Error bounds on the As–Br spin correlation in triplet AsBr

AsBr has a bond of 2.32 Å, with z pointing from As to Br. Ĥ is the Coulomb Hamiltonian of 12 electrons (56 more are frozen) in 8 orbitals: 13σ² 14σ² 15σ² 7π⁴ 8π² of Hartree–Fock (ROHF) in cc-pVTZ, and the virtual combination closest to the STO-3G space. Its rounded integrals define a finite-basis problem, not the continuum one. Energies are in mEh, with totals counted from E(ROHF) = −4806.726 Eh. The spin-averaged Fock levels are 13σ −1019 (88% on Br), 14σ −725 (79% on As), 15σ −453 (57% on Br), 7π −439 (96% on Br), 8π −164 (96% on As) and 16σ 172 (66% on As). Percentages are uncertified weights of orbitals on atoms and, below, of vectors in excitations i → a of the ROHF determinant (only the largest are listed).

ψ is the lowest of 96 ³A₂ states (in C₂v), and A is the As–Br spin correlation, the scalar product of the valence spins on the two atoms. Operators are projected on these states. Atomic orbitals are the valence STO-3G functions, projected on the active orbitals and Löwdin-orthogonalized. Enclose ⟨A⟩ in ψ from the means E, a and standard deviations σ, Δ of Ĥ, A in trial states φ: Ritz vectors in the Hartree–Fock determinant's Krylov spaces. A sharp floor under the second level may be used. Bounds are rounded outwards. Widths are taken from the printed bounds; other table entries, intermediate steps and diagnostics use unrounded values.

As an exception, ratios quoted in the text come from the printed numbers. Bounds on sin θ and the margin after ± are rounded up, and the worst-case cos θ down.

On the ³A₂ states, verified factorizations give A₋ = −1.25 ≤ A ≤ A₊ = 0.25. The determinant's Δ² = 0.598² is 43% 15σ → 16σ, 17% 15σ² → 16σ² and 11% 13σ → 16σ, and its σ² = 133² is 40% 15σ² → 16σ², 20% 14σ² → 16σ² and 17% 15σ 7π → 8π 16σ. The second ³A₂ level (89% 7π → 8π), rounded down, is β = 184. A verified Cholesky factorization of Ĥ − β plus a rank-one term proves that only ψ lies below it (this step needs the whole matrix, and is not timed below).

Write ψ = φ cos θ + χ sin θ, with χ ⊥ φ. Any admixture of levels above β adds to the spread of φ's energy, so (Temple, Eckart) tan θ ≤ σ/(β − E), which for Krylov 2 is 54.77/(184 + 15.9): at worst, sin θ = 0.2643 and cos θ = 0.9644. If B ⪰ 0 has mean b in φ, Cauchy–Schwarz gives ⟨B⟩ ≥ ⟨ψ|B|φ⟩²/b ≥ (b cos θ − Δ sin θ)²/b for a positive bracket (Weinhold). Here a = −0.381 and Δ = 0.6324. For B = A + 1.25 the bracket is 0.869×0.9644 − 0.6324×0.2643 = 0.671, so ⟨A⟩ ≥ −1.25 + 0.671²/0.869 ≈ −0.74. For B = 0.25 − A the bracket is 0.631×0.9644 − 0.6324×0.2643 = 0.441, so ⟨A⟩ ≤ 0.25 − 0.441²/0.631 ≈ −0.05. Without Δ, the bound a ± (A₊ − A₋) sin θ = −0.381 ± 0.397 is 1.2 times as wide.

The same steps for each trial state, with the milliseconds taken to find it, give:
φ | dimension | ms | E | σ | a | Δ | sin θ ≤ | lower | upper
ROHF | 1 | <0.1 | 0.0 | 133 | −0.314 | 0.598 | 0.586 | −1.08 | 0.23
Krylov 2 | 2 | 0.3 | −15.9 | 54.8 | −0.381 | 0.632 | 0.265 | −0.74 | −0.05
Krylov 4 | 4 | 0.5 | −18.7 | 17.0 | −0.412 | 0.645 | 0.0836 | −0.53 | −0.30
Krylov 6 | 6 | 0.6 | −19.0 | 8.88 | −0.420 | 0.647 | 0.0438 | −0.48 | −0.36
Krylov 8 | 8 | 0.8 | −19.1 | 2.67 | −0.421 | 0.647 | 0.0132 | −0.439 | −0.403
Krylov 12 | 12 | 1 | −19.1 | 0.288 | −0.4173 | 0.646 | 0.00142 | −0.4192 | −0.4154
Krylov 16 | 16 | 2 | −19.1 | 0.0190 | −0.41705 | 0.646 | 9.35×10⁻⁵ | −0.41718 | −0.41693

The ROHF value, −0.314296, is first excluded by Krylov 6, and Krylov 16 proves that correlation in this space lowers ⟨A⟩ by 0.10263 to 0.10289. ⟨A⟩ is negative, as Krylov 2 is the first to prove. The width at Krylov 16 is 0.24% of 0.103, the distance from ROHF's −0.314 to the uncertified true −0.417.

Diagonalization (uncertified) gives E₀ = −19.08 and ⟨A⟩ = −0.417049, and locates the slack. For some of the trial states, the table compares the bound on sin θ that an exact E₀ would allow with the true value, and then shows what the error χ is made of and how much it changes ⟨A⟩:
φ | E − E₀ | Eckart's √((E − E₀)/(β − E₀)) | true sin θ | χ | unsigned cosine of χ and (A − a)φ | linear term, sin 2θ ⟨χ, Aφ⟩ | ⟨A⟩ − a
Krylov 2 | 3.2 | 0.13 | 0.077 | 59% singles | 0.38 | −0.037 | −0.036
Krylov 4 | 0.39 | 0.044 | 0.035 | 88% singles | 0.13 | −0.0056 | −0.0052
Krylov 6 | 0.085 | 0.021 | 0.016 | 85% singles | 0.15 | 0.0031 | 0.0032
Krylov 8 | 0.0098 | 0.0070 | 0.0054 | 88% singles | 0.56 | 0.0039 | 0.0039
Krylov 12 | 0.00011 | 0.00075 | 0.00050 | 80% singles | 0.38 | 0.00024 | 0.00024

At Krylov 4, the bound on sin θ is 2.4 times the truth: it allows for an error only 203 above E₀, while the root-mean-square excitation is 487.

With Krylov 16's sin θ ≤ 9.35×10⁻⁵, other observables are bounded too:
observable | range | ROHF | a | Δ | lower | upper
spin population of Br, n↑ − n↓ on that atom for the largest S_z | [−1, 3] | 0.0879 | 0.07059 | 0.596 | 0.07047 | 0.07070
dipole moment μ_z, Σqz over all charges q, about the centre of nuclear charge (in D) | [−16.1, 39.9] | −1.6455 | −1.1546 | 6.90 | −1.1560 | −1.1533

Varying As–Br, with new orbitals, Krylov 16 gives:
As–Br | β − E | σ | sin θ ≤ | range | a | Δ | lower | upper
2.00 Å | 248 | 0.00335 | 1.35×10⁻⁵ | [−1.25, 0.25] | −0.354572 | 0.629 | −0.354589 | −0.354554
2.32 Å | 203 | 0.0190 | 9.35×10⁻⁵ | [−1.25, 0.25] | −0.41705 | 0.646 | −0.41718 | −0.41693
2.70 Å | 159 | 0.0657 | 0.000414 | [−1.25, 0.25] | −0.5116 | 0.659 | −0.5122 | −0.5110
3.10 Å | 118 | 0.232 | 0.00196 | [−1.25, 0.25] | −0.6479 | 0.655 | −0.6505 | −0.6453
3.70 Å | 77 | 0.366 | 0.00475 | [−1.25, 0.25] | −0.917 | 0.565 | −0.923 | −0.911

So ⟨A⟩ falls at each step from 2.00 Å to 3.70 Å.